He⁺ in a spherical cavity: hypervirial bounds

In atomic units, H = −½∇² − 2/r acts in the 3D continuum region r < 3, with ψ = 0 at r = 3. Use moments of the density to locate E, the second level with ℓ = 1, and its force on the wall at r = R = 3, meaning −∂E/∂R at fixed potential. Levels are counted within that sector.

Bounds, including intermediate ones, are rounded outwards (lower ones down, upper ones up). Gaps come from the printed numbers.

With r = 3x and e = 18E, u = r × (radial function) obeys −u″ + Qu = eu, where Q = 2/x² − 12/x. Let ∫u² dx = 1 and w = u′(1)². For g(0) = 0, the commutator with g∂ + ∂g gives ⟨Dg⟩ = g(1)w, where Dg = ½g‴ + 2(e − Q)g′ − Q′g. So
  g = x: w = 2e + 12⟨1/x⟩
  g = x²: w = 4e⟨x⟩ − 4⟨1/x⟩ + 36
  g = x³: w = 6e⟨x²⟩ − 5 + 60⟨x⟩
  g = x⁴: w = 8e⟨x³⟩ + 84⟨x²⟩
  g = x⁵: w = 10e⟨x⁴⟩ + 14⟨x²⟩ + 108⟨x³⟩
  g = x⁶: w = 12e⟨x⁵⟩ + 40⟨x³⟩ + 132⟨x⁴⟩
  g = x⁷: w = 14e⟨x⁶⟩ + 81⟨x⁴⟩ + 156⟨x⁵⟩
  g = x⁸: w = 16e⟨x⁷⟩ + 140⟨x⁵⟩ + 180⟨x⁶⟩
If Dg > 0 inside and g(1) ≤ 0, the two sides have opposite signs, so no level has that e. Dg is linear in e, so checking two energies excludes all between. The windows below are placed knowing the levels, from local-energy bounds.

g = x + 2x² − 161x³ + 705x⁴ − 1162x⁵ + 837x⁶ − 222x⁷ has g(1) = 0 and
  x·Dg = e(2x + 8x² − 966x³ + 5640x⁴ − 11620x⁵ + 10044x⁶ − 3108x⁷) + 4 + 877x − 9660x² + 42952x³ − 92016x⁴ + 92502x⁵ − 34632x⁶.
At e = 6 that is 4 + 889x − 9612x² + 37156x³ − 58176x⁴ + 22782x⁵ + 25632x⁶ − 18648x⁷, which stays above 0.95 on 0 < x < 1, coming closest near x = 0.68.
At e = 9 that is 4 + 895x − 9588x² + 34258x³ − 41256x⁴ − 12078x⁵ + 55764x⁶ − 27972x⁷, which stays above 2.7 on 0 < x < 1, coming closest near x = 0.25.
This excludes 6 ≤ e ≤ 9.

g = x + x² + 22x³ − 632x⁴ + 3058x⁵ − 6411x⁶ + 6828x⁷ − 3644x⁸ + 777x⁹ has g(1) = 0 and
  x·Dg = e(2x + 4x² + 132x³ − 5056x⁴ + 30580x⁵ − 76932x⁶ + 95592x⁷ − 58304x⁸ + 13986x⁹) + 8 − 74x + 1320x² − 10276x³ + 73824x⁴ − 293184x⁵ + 555008x⁶ − 484980x⁷ + 158508x⁸.
At e = 15 that is 8 − 44x + 1380x² − 8296x³ − 2016x⁴ + 165516x⁵ − 598972x⁶ + 948900x⁷ − 716052x⁸ + 209790x⁹, which stays above 0.1 on 0 < x < 1, coming closest near x = 0.62.
At e = 20 that is 8 − 34x + 1400x² − 7636x³ − 27296x⁴ + 318416x⁵ − 983632x⁶ + 1426860x⁷ − 1007572x⁸ + 279720x⁹, which stays above 1.2 on 0 < x < 1, coming closest near x = 0.71.
This excludes 15 ≤ e ≤ 20.

Local-energy bounds show that the second level is the only one between e = 20 and 58, with the next Δ ≈ 55.6 higher. For each degree of g, linear programs extend chains of excluded windows inwards from those two values until the steps become small, each aimed part of the way to the known level and checked exactly. On what is left, any g with g(1) = 1 puts w between the extremes of Dg.
degree | new windows | e ≥ | e ≤ | gap/Δ | w ≥ | w ≤ | seconds
4 | 0 | 20 | 58 | 0.68 | – | – | 0.05
6 | 0 | 20 | 58 | 0.68 | – | – | 0.07
8 | 0 | 20 | 58 | 0.68 | – | – | 0.1
10 | 3 | 27 | 58 | 0.56 | – | – | 0.2
12 | 21 | 30.05 | 30.65 | 0.011 | 90.4 | 91.7 | 0.9
14 | 15 | 30.330 | 30.380 | 9.0e-4 | 91.03 | 91.14 | 0.8
16 | 12 | 30.3478 | 30.3523 | 8.1e-5 | 91.0687 | 91.0779 | 0.8
The best of these give 1.68598 ≤ E ≤ 1.68624, and the force w/(2R³) = w/54 lies between 1.68645 and 1.68663.

The eigenfunction has e ≈ 30.35, ⟨1/x⟩ ≈ 2.531, ⟨x⟩ ≈ 0.5370 and ⟨x²⟩ ≈ 0.3506 (uncertified), so the first relation reads w ≈ 60.70 + 30.37 ≈ 91.1.